Ising model on the square lattice, with J₁, J₃, J₄ and J₆

The infinite square lattice consists of the integer points (x, y), with metric R² = x² + y². Each site has a spin σ = ±1, and H = Σ J σᵢσⱼ, counting each pair once, with couplings labelled by symmetry class.

class | R² | example | pairs per site
1 | 1 | (0,0) to (1,0) | 2
3 | 4 | (0,0) to (2,0) | 2
4 | 5 | (0,0) to (2,1) | 4
6 | 9 | (0,0) to (3,0) | 2

Bound the ground-state energy per site, E₀, for (J₁, J₃, J₄, J₆) = (4, −2, −2, 3), (4, 1, −1, −1), (−20, 19, −20, 19) and (4, −1, −1, −1).

With spatial averages C = ⟨σᵢσⱼ⟩, the energy per site is E = 2J₁C₁ + 2J₃C₃ + 4J₄C₄ + 2J₆C₆. An inequality that holds in every state of a small cluster can be averaged over all the cluster's symmetry images. That makes it a linear constraint on these moments in any configuration, periodic or not. Below, a, b, c, … are the values on a cluster's sites, in order, and brackets give the classes of their pairs. Each step adds a constraint that the last optimum violates, and minimizes E again. The steps were picked from a wider search, with the final certificate known.

For (4, −2, −2, 3), E = 8C₁ − 4C₃ − 8C₄ + 6C₆. Term by term, E ≥ −26 at the moments (C₁, C₃, C₄, C₆) = (−1, 1, 1, −1).
On the right triangle a (0,0), b (2,0), c (0,1) [ac in class 1; ab in 3; bc in 4], ⟨(a−b+c)²⟩ = 3 + 2C₁ − 2C₃ − 2C₄ ≥ 1, as the sum is odd, so L₁ = 1 + C₁ − C₃ − C₄ ≥ 0. It was −2 at the last optimum; now linear programming gives E ≥ −18 at (−1, −1, 1, −1).
On the straight row a (0,0), b (1,0), c (3,0) [ab in 1; bc in 3; ac in 6], (a+b+c)² ≥ 1 gives L₂ = 1 + C₁ + C₃ + C₆ ≥ 0. It was −2; now E ≥ −14 at (0, 0, 1, −1).
On (0,0), (2,0), (1,2) [ab in 3; ac, bc in 4], (a+b−c)² ≥ 1 gives L₃ = 1 + C₃ − 2C₄ ≥ 0. It was −1; now E ≥ −66/5 at (−1/5, 1/5, 3/5, −1).
On the parallelogram a (2,0), b (0,−1), c (1,1), d (−1,0) [ab, bc, cd in 4; da in 6], one of a = b, b = c, c = d, d ≠ a must fail. Their failure rates obey 3(1 − C₄)/2 + (1 + C₆)/2 ≥ 1, or L₄ = 2 − 3C₄ + C₆ ≥ 0. It was −4/5; now E ≥ −38/3 at (−1/3, 1/3, 1/3, −1).
The certificate is E + 38/3 = 6L₁ + 2L₂ + (2/3)L₄ + (10/3)(1 + C₆), in which no term is negative. From above, a search of periodic cells suggests σ = −1 only where 3x + y ≡ 0, 1, 2 mod 6 (6-site cell). Per cell 8 of 12, 4 of 12, 8 of 24 and 12 of 12 pairs are antiparallel, which matches the optimum, so E₀ = −38/3.
Relative to the ordering energy (a uniformly random configuration’s energy minus this one’s), 38/3, the gap went 105%, 42%, 11%, 4.2%, 0, and dropping one constraint reopens it to 63% (L₁), 21% (L₂) or 4.2% (L₄). For general couplings the multipliers are J₁ − J₃ on L₁, J₁ + J₃ on L₂, (J₃ − J₁ − 4J₄)/3 on L₄ and (4J₄ + 6J₆ − 2J₁ − 4J₃)/3 on (1 + C₆). Varying J₆ alone, the proof holds for J₆ ≥ 4/3. Below 4/3 the structure is beaten by σ = −1 only where 2x + y ≡ 0, 1 mod 4 (4-site cell), with moments (−1/2, 0, 1/2, −1/2).

For (4, 1, −1, −1), E = 8C₁ + 2C₃ − 4C₄ − 2C₆. With L₁ to L₄, E ≥ −12 at (−1, −1, 0, 1).
On (0,0), (1,0), (2,0) [ab, bc in 1; ac in 3], (a+b+c)² ≥ 1 gives L₅ = 1 + 2C₁ + C₃ ≥ 0. It was −2; now E ≥ −8 at (−1/2, 0, 1/2, 1).
On the sites of L₂, (a+b−c)² ≥ 1 gives L₆ = 1 + C₁ − C₃ − C₆ ≥ 0. It was −1/2; now E ≥ −7 at (−1/2, 0, 1/2, 1/2).
On a (0,−1), b (−1,0), c (0,0), d (2,0), e (1,1) [ac, bc in 1; ab, ce, de in a further class 2, with R² = 2; cd in 3; ad, ae, be in 4; bd in 6], ⟨(a+2b+2c−d−2e)²⟩ = 14 + 12C₁ − 4C₃ − 14C₄ − 4C₆, so L₇ = 7 + 6C₁ − 2C₃ − 7C₄ − 2C₆ ≥ 0. It was −1/2; now E ≥ −76/11 at (−5/11, −1/11, 5/11, 7/11).
On a (0,−1), b (−1,0), c (0,0), d (1,0), e (2,0), f (0,1) [ac, bc, cd, cf, de in 1; ab, ad, bf, df in 2; af, bd, ce in 3; ae, ef in 4; be in 6], ⟨(a+b+c−d−2e+f)²⟩ = 9 + 8C₁ − 4C₃ − 8C₄ − 4C₆ ≥ 1, so L₈ = 2 + 2C₁ − C₃ − 2C₄ − C₆ ≥ 0. It was −4/11; now E ≥ −20/3 at (−1/3, −1/3, 1/3, 1).
The certificate is E + 20/3 = (4/3)L₃ + (8/3)L₅ + (4/3)L₆ + (2/3)L₈. Take σ = +1 only where x − y ≡ 0 mod 3 (3-site cell). Per cell 4 of 6, 4 of 6, 4 of 12 and 0 of 6 pairs are antiparallel, which matches the optimum, so E₀ = −20/3.
Relative to the ordering energy, 20/3, the gap went 80%, 20%, 5.0%, 3.6%, 0, and dropping one constraint reopens it to 20% (L₃), 80% (L₅) or 3.6% (L₈). Dropping just L₆ costs nothing. As C₃ = −1/3 + (2/3)L₃ + (1/3)L₅ + (2/3)L₆ − (2/3)L₈, any configuration within ε of E₀ has −1/3 − ε ≤ C₃ ≤ −1/3 + (1/2)ε.

For (−20, 19, −20, 19), E = −40C₁ + 38C₃ − 80C₄ + 38C₆. With L₁ to L₈, E ≥ −352/3 at (1, −1/3, 1/3, −1).
On the sites of L₂, (a−b+c)² ≥ 1 gives L₉ = 1 − C₁ − C₃ + C₆ ≥ 0. It was −2/3; now E ≥ −116 at (1, −1, 0, −1).
On the sites of L₅, (a−b+c)² ≥ 1 gives L₁₀ = 1 − 2C₁ + C₃ ≥ 0. It was −2; now E ≥ −272/3 at (1/3, −1/3, 1/3, −1).
On a (0,−1), b (1,−1), c (−1,0), d (0,0), e (1,0), f (2,0), g (−1,1), k (0,1), l (1,1), m (2,1), o (0,2), p (1,2), r (2,2), add these lines, whose means follow the arrows:
  −(ef + ko + lm + lp) − 2(de + dk + el + fm + kl + mr + op + pr) → −20C₁
  2(df + do + ep + fr + km + or) + ak + bl + ce + gl → 16C₃
  −(bm + gp) − 2(af + ag + al + bc + bk + cl + co + dm + dp + eg + eo + er + fk + kr) − 3(fp + mo) → −36C₄
  4(ao + bp + cf + gm) → 16C₆
  2(dl + ek + lr) − 2(ac + bf + go) → 0, in class 2
  2dr − (am + cp) → 0, in a further class 5, with R² = 8
Over 2¹³ states the least sum is −24, so L₁₁ = 6 − 5C₁ + 4C₃ − 9C₄ + 4C₆ ≥ 0. It was −4; now E ≥ −506/9 at (−2/9, −1/9, 4/9, −2/3).
On a (−1,−1), b (1,−1), c (3,−1), d (0,0), e (1,0), f (2,0), g (−1,1), k (0,1), l (1,1), m (2,1), o (3,1), p (0,2), r (1,2), s (2,2), t (−1,3), u (1,3), v (3,3), add:
  be + gk + mo + ru → 4C₁
  6(er + km) + 4(bl + gl + lo + lu) + 2(ab + ag + bc + co + gt + ov + tu + uv) → 44C₃
  −(dm + dr + ep + es + fk + fr + ks + mp) − 2(ae + ak + ce + cm + kt + mv + rt + rv) − 7(bk + bm + eg + eo + gr + ku + mu + or) → −80C₄
  9(br + eu + gm + ko) → 36C₆
  2(ad + cf + dl + fl + lp + ls + pt + sv) + bd + bf + dg + fo + gp + os + pu + su − 6(ek + em + kr + mr) → 0, in class 2
  2(al + cl + lt + lv) − 2(bg + bo + gu + ou) → 0, in class 5
Over 2¹⁷ states the least sum is −60, so L₁₂ = 15 + C₁ + 11C₃ − 20C₄ + 9C₆ ≥ 0. It was −4/3; now E ≥ −1009/18 at (−5/36, 1/18, 13/36, −11/12).
The certificate is E + 1009/18 = (181/72)L₂ + (1/4)L₄ + (307/36)L₁₁ + (1/8)L₁₂. Take σ = −1 only at (0,−1), (−1,0), (0,0), (1,1), (2,1), (−1,2), (1,2), (1,3), (0,4), with periods (3,3), (3,−3) (18-site 3√2×3√2 cell). Per cell 20 of 36, 16 of 36, 24 of 72 and 36 of 36 pairs are antiparallel, and the moments are (−1/9, 1/9, 1/3, −1), so −1009/18 ≤ E₀ ≤ −56. The gap, (1/8)·(4/9) = 1/18, comes from L₁₂ = 4/9. The search did not close it.
Relative to the ordering energy, 56, the gap went 110%, 107%, 62%, 0.40%, 0.099%, and dropping one constraint widens it to 3.4% (L₂), 0.16% (L₄), 45% (L₁₁) or 0.40% (L₁₂). The simpler choice of σ = +1 everywhere has moments (1, 1, 1, 1), so the certificate's nonzero terms are L₂ = 4 and L₁₂ = 16, and it lies (181/72)·4 + (1/8)·16 = 217/18 above the lower bound.

For (4, −1, −1, −1), E = 8C₁ − 2C₃ − 4C₄ − 2C₆. With L₁ to L₁₂, E ≥ −32/5 at (−3/5, 1/5, 1/5, 1/5).
On (0,0), (1,0), (2,1) [ab in 1; bc in 2; ac in 4], (a+b−c)² ≥ 1 gives 1 + C₁ − C₄ − C₂ ≥ 0. On a (0,−2), b (−2,0), c (0,0), d (1,0), e (0,1) [cd, ce in 1; de in 2; ac, bc in 3; ad, be in 4; ab in 5; ae, bd in 6], ⟨(c+d+e−a−b)²⟩ = 5 + 4C₁ − 4C₃ − 4C₄ − 4C₆ + 2C₂ + 2C₅ ≥ 1, so 2 + 2C₁ − 2C₃ − 2C₄ − 2C₆ + C₂ + C₅ ≥ 0. On a (1,−1), b (−1,0), c (0,0), d (2,1), e (0,2) [bc in 1; ac in 2; ce in 3; ab, ad, be, cd, de in 4; ae, bd in a further class 7, with R² = 10], ⟨(b+c+d−a−e)²⟩ = 5 + 2C₁ − 2C₃ − 6C₄ − 2C₂ + 4C₇ ≥ 1, so 2 + C₁ − C₃ − 3C₄ − C₂ + 2C₇ ≥ 0. On a (0,−1), b (−1,0), c (0,0), d (2,0), e (1,1), f (2,1) [ac, bc, df, ef in 1; ab, ce, de in 2; cd in 3; ad, ae, be, cf in 4; af in 5; bd in 6; bf in 7], ⟨(a+b+2c−d−e−f)²⟩ = 9 + 12C₁ − 4C₃ − 10C₄ − 2C₆ − 2C₅ − 2C₇ ≥ 1, so 4 + 6C₁ − 2C₃ − 5C₄ − C₆ − C₅ − C₇ ≥ 0. Adding these four with weights 1, 2, 1 and 2 cancels C₂, C₅ and C₇ and leaves 15 + 18C₁ − 9C₃ − 18C₄ − 6C₆ ≥ 0, or L₁₃ = 5 + 6C₁ − 3C₃ − 6C₄ − 2C₆ ≥ 0. It was −4/5; now E ≥ −6 at (−2/3, 1/3, 0, 0).
The certificate is E + 6 = L₁ + (3/2)L₅ + L₆ + (1/2)L₁₃. Take σ = −1 only where 3x + 2y ≡ 0, 1, 2 mod 6 (6-site cell). Per cell 10 of 12, 4 of 12, 12 of 24 and 6 of 12 pairs are antiparallel, which matches the optimum, so E₀ = −6.
Relative to the ordering energy, 6, the gap went 6.7%, 0, and dropping one constraint reopens it to 11% (L₁), 33% (L₅), 33% (L₆) or 6.7% (L₁₃). For general couplings the multipliers are J₁ − 2J₃ + 2J₄ + 3J₆ on L₁, (5J₁ + 2J₃ + 6J₄ + 3J₆)/6 on L₅, (J₁ − 2J₃ + 6J₄ − 3J₆)/3 on L₆ and (2J₃ − J₁ − 6J₄ − 3J₆)/6 on L₁₃. Varying J₆ alone, the proof holds for −4/3 ≤ J₆ ≤ 0. Below −4/3 the structure is beaten by σ = +1 only where x − y ≡ 0 mod 3 (3-site cell), with moments (−1/3, −1/3, 1/3, 1). Above 0 it is beaten by σ = −1 only where x + y ≡ 0 mod 2 (2-site √2×√2 cell), with moments (−1, 1, −1, −1).

The searches whose results were kept took 1 s.